Temple's inequality by Wick ordering in three dimensions

(a) A particle in three dimensions has H = −∇² + V with V = x²y² + y⁴/5 + y²z²/10 + 4x² + y² + z² (ħ²/2m = 1). E₀ is its lowest energy. Enclose E₀ from the mean and variance of H in a Gaussian.
(b) As in (a), with V = x²y² + y⁴/5 + y²z²/5 + 4x² + y² + z².
(c) As in (a), with V = x²y² + y⁴/5 + y²z² + 4x² + y² + z².

Bounds are rounded outwards (lower ones down, upper ones up), and energy variances are rounded up. Gaps and percentages come from the rounded numbers as printed.

(a) The ground state is unchanged by every reversal of coordinates that keeps V; let E₁ be the next such level. With V₀ = 4x² + y² + z²,
  V − V₀ = y⁴/5 + x²y² + y²z²/10
V₀'s first such excited state is the one that grows as y² times its Gaussian, at 2 + 1 + 1 + 2 + 2 = 8, so E₁ ≥ 8 = ρ. If E₁ ≥ ρ, then (H − E₀)(H − ρ) ≥ 0, so a state of mean energy η < ρ and variance σ² gives Temple's bounds η − σ²/(ρ − η) ≤ E₀ ≤ η.

If a Gaussian φ² gives x the variance α, the Wick powers :x²: = x² − α, :x³: = x³ − 3αx and :x⁴: = x⁴ − 6αx² + 3α² are orthogonal, with ⟨(:xⁿ:)²⟩ = n!αⁿ. Mixed powers are their products. In them, the constant term of Hφ/φ is η and the rest gives σ².

Take φ = e^(−x² − 3y²/4 − z²/2), with variances (1/4, 1/3, 1/2). Then
  Hφ/φ = x²y² + y⁴/5 + y²z²/10 − 5y²/4 + 9/2
    = :x²y²: + (1/5):y⁴: + (1/10):y²z²: + (1/3):x²: − (11/20):y²: + (1/30):z²: + 17/4
  σ² = (1/36) + (1/5)²(8/27) + (1/10)²(1/9) + (1/3)²(1/8) + (11/20)²(2/9) + (1/30)²(1/2) ≤ 0.123
with 55% of that from :y²:. So η = 17/4 and E₀ ≥ 17/4 − 0.123/(8 − 17/4) = 10543/2500 = 4.2172.

Take φ = e^(−25x²/24 − 2y²/3 − z²/2), with variances (6/25, 3/8, 1/2). Then
  Hφ/φ = x²y² + y⁴/5 + y²z²/10 − 49x²/144 − 7y²/9 + 53/12
    = :x²y²: + (1/5):y⁴: + (1/10):y²z²: + (5/144):x²: − (17/450):y²: + (3/80):z²: + 4067/960
  σ² = (81/2500) + (1/5)²(243/512) + (1/10)²(9/64) + (5/144)²(72/625) + (17/450)²(9/32) + (3/80)²(1/2) ≤ 0.0541
with 60% of that from :x²y²:. So η = 4067/960 and E₀ ≥ 4067/960 − 0.0541/(8 − 4067/960) > 4.2220.

So 4.2220 ≤ E₀ ≤ 4.2365, a gap of 0.34% of the zero-point energy. Numerically (uncertified) E₀ ≈ 4.23235. On the same scale the lower bounds 4.2172 and 4.2220 miss it by 0.36% and 0.24%, and the upper bounds 4.2500 and 4.2365 by 0.42% and 0.098%.

(b) With V₀ = 4x² + y² + z²,
  V − V₀ = y⁴/5 + x²y² + y²z²/5
V₀'s first such excited state is the one that grows as y² times its Gaussian, at 2 + 1 + 1 + 2 + 2 = 8, so E₁ ≥ 8 = ρ.

Take φ = e^(−x² − 3y²/4 − z²/2), with variances (1/4, 1/3, 1/2). Then
  Hφ/φ = x²y² + y⁴/5 + y²z²/5 − 5y²/4 + 9/2
    = :x²y²: + (1/5):y⁴: + (1/5):y²z²: + (1/3):x²: − (1/2):y²: + (1/15):z²: + 64/15
  σ² = (1/36) + (1/5)²(8/27) + (1/5)²(1/9) + (1/3)²(1/8) + (1/2)²(2/9) + (1/15)²(1/2) ≤ 0.116
with 48% of that from :y²:. So η = 64/15 and E₀ ≥ 64/15 − 0.116/(8 − 64/15) = 35579/8400 > 4.2355.

Take φ = e^(−25x²/24 − 2y²/3 − z²/2), with variances (6/25, 3/8, 1/2). Then
  Hφ/φ = x²y² + y⁴/5 + y²z²/5 − 49x²/144 − 7y²/9 + 53/12
    = :x²y²: + (1/5):y⁴: + (1/5):y²z²: + (5/144):x²: + (11/900):y²: + (3/40):z²: + 817/192
  σ² = (81/2500) + (1/5)²(243/512) + (1/5)²(9/64) + (5/144)²(72/625) + (11/900)²(9/32) + (3/40)²(1/2) ≤ 0.0601
with 54% of that from :x²y²:. So η = 817/192 and E₀ ≥ 817/192 − 0.0601/(8 − 817/192) > 4.2391.

So 4.2391 ≤ E₀ ≤ 4.2553, a gap of 0.38% of the zero-point energy. Numerically (uncertified) E₀ ≈ 4.25045. On the same scale the lower bounds 4.2355 and 4.2391 miss it by 0.35% and 0.27%, and the upper bounds 4.2667 and 4.2553 by 0.38% and 0.11%.

(c) With V₀ = 4x² + y² + z²,
  V − V₀ = y⁴/5 + x²y² + y²z²
V₀'s first such excited state is the one that grows as y² times its Gaussian, at 2 + 1 + 1 + 2 + 2 = 8, so E₁ ≥ 8 = ρ.

Take φ = e^(−x² − y² − z²/2), with variances (1/4, 1/4, 1/2). Then
  Hφ/φ = x²y² + y⁴/5 + y²z² − 3y² + 5
    = :x²y²: + (1/5):y⁴: + :y²z²: + (1/4):x²: − (39/20):y²: + (1/4):z²: + 179/40
  σ² = (1/64) + (1/5)²(3/32) + (1/16) + (1/4)²(1/8) + (39/20)²(1/8) + (1/4)²(1/2) ≤ 0.597
with 80% of that from :y²:. So η = 179/40 and E₀ ≥ 179/40 − 0.597/(8 − 179/40) = 40473/9400 > 4.305.

Take φ = e^(−13x²/12 − 3y²/4 − 7z²/12), with variances (3/13, 1/3, 3/7). Then
  Hφ/φ = x²y² + y⁴/5 + y²z² − 25x²/36 − 5y²/4 − 13z²/36 + 29/6
    = :x²y²: + (1/5):y⁴: + :y²z²: − (13/36):x²: − (347/1820):y²: − (1/36):z²: + 1843/420
  σ² = (4/169) + (1/5)²(8/27) + (4/49) + (13/36)²(18/169) + (347/1820)²(2/9) + (1/36)²(18/49) ≤ 0.14
with 58% of that from :y²z²:. So η = 1843/420 and E₀ ≥ 1843/420 − 0.14/(8 − 1843/420) > 4.349.

So 4.349 ≤ E₀ ≤ 4.389, a gap of 0.91% of the zero-point energy. Numerically (uncertified) E₀ ≈ 4.3754. On the same scale the lower bounds 4.305 and 4.349 miss it by 1.6% and 0.60%, and the upper bounds 4.475 and 4.389 by 2.3% and 0.31%.